Diffusion coefficient of a generalized exclusion process with up to 3 particles a site

Each site of an infinite chain holds 0 to 3 particles. Strings of adjacent sites change at these rates:
10 ⇌ 01: 1 both ways
11 ⇌ 02: 1/2 forward, 1 back
12 ⇌ 03: 4 forward, 1 back
20 ⇌ 11: 1 forward, 1/2 back
21 ⇌ 12: 3 both ways
22 ⇌ 13: 32 forward, 4 back
30 ⇌ 21: 1 forward, 4 back
31 ⇌ 22: 4 forward, 32 back
32 ⇌ 23: 1 both ways
In equilibrium the sites are independent, and 0, 1, 2, 3 have probabilities 2/9, 2/9, 1/9, 4/9. Particles are conserved, so there is no gap: if nothing else is conserved, hydrodynamics predicts that a wave of small wave number k relaxes at the rate Dk². Bound the Green–Kubo coefficient D.

Bounds are rounded outwards (lower ones down, upper ones up). Percentages come from the printed bounds, and the one after “at least” is rounded down.

The density is 16/9, and the particle number's variance per site is χ = 122/81. By the Varadhan–Spohn formula, Dχ is the infimum of ΣPc(d + δG)². The sum is over the forward moves, of probability P, rate c and particle displacement d, and δG is the change in any weighted count G of local patterns. G = 0 gives Dχ ≤ (4/81) + (4/81)(1/2) + (2/81)(4) + (2/81) + (2/81)(3) + (1/81)(32) + (8/81) + (8/81)(4) + (4/81) = 98/81, so D ≤ 49/61.

Upper bounds. Let N count a pattern, with * for any site. Scaling one count optimally removes b²/A, where b = ΣPc·d·δG and A = ΣPc·δG². For G = N(13) − N(31), the flux Pc splits by (d, δG) as (1, −2): 112/6561, (1, −1): 368/2187, (1, 0): 3730/6561, (1, 1): 976/2187, (1, 2): 64/6561. The distinct gains from a pattern of up to 2 sites that contains no 0, alone or less its mirror image:
G | b | A | D ≤
N(12) | −4/81 | 2728/6561 | 0.7994
N(13) | 32/243 | 1904/2187 | 0.7901
N(23) | −8/243 | 3160/6561 | 0.8018
N(12) − N(21) | −8/81 | 4496/6561 | 0.7939
N(13) − N(31) | 64/243 | 4736/6561 | 0.7395
N(23) − N(32) | −16/243 | 4528/6561 | 0.7992
Together, N(13) − N(31), N(23) − N(32) and N(12) − N(21) have A = [[4736,−3344,−3264], [−3344,4528,3056], [−3264,3056,4496]]/6561 and b = (64/243, −16/243, −8/81). The weights −A⁻¹b = (−0.682, −0.317, −0.136) remove b·A⁻¹b, and give D ≤ 0.7068.

Lower bounds. Take other reversible rates a, of either sign, on the same moves, such that forward minus backward rates in a window equal h(window less its last site) − h(window less its first). Then ΣPa·δG = 0 for every G, and Cauchy–Schwarz gives Dχ ≥ (ΣPad)²/Σ(Pa²/c).
With each rule padded to 2 sites, take a = −4 for 10→01, 1 for 11→02, 24 for 12→03, 2 for 20→11, 30 for 21→12, 80 for 22→13, 6 for 30→21, 10 for 31→22, 4 for 32→23. Then h = −4[1] + 2[2] + 6[3], where brackets test a pattern. So Dχ ≥ (4)²/(1720/81), and D ≥ 0.5002.

Optimizing over all patterns, or all such rates, within a window:
sites | independent choices of a | D ≥ | D ≤ | seconds
2 | 3 | 0.5004 | 0.7068 | <0.01
3 | 3 | 0.5004 | 0.6842 | 0.06
4 | 24 | 0.6105 | 0.6756 | 1
5 | 78 | 0.6186 | – | 1

So 0.6186 ≤ D ≤ 0.6756, a width of 8.4% of the upper bound. The uncorrelated estimate G = 0 is too high by at least 18%. With the same rates at other densities (a on 4 sites, G on 3):
density | bound from G = 0 | D ≥ | D ≤
192/1633 | 0.8217 | 0.8106 | 0.8115
36/79 | 0.6325 | 0.5416 | 0.5548
348/125 | 1.205 | 1.160 | 1.170
8928/3017 | 1.343 | 1.335 | 1.337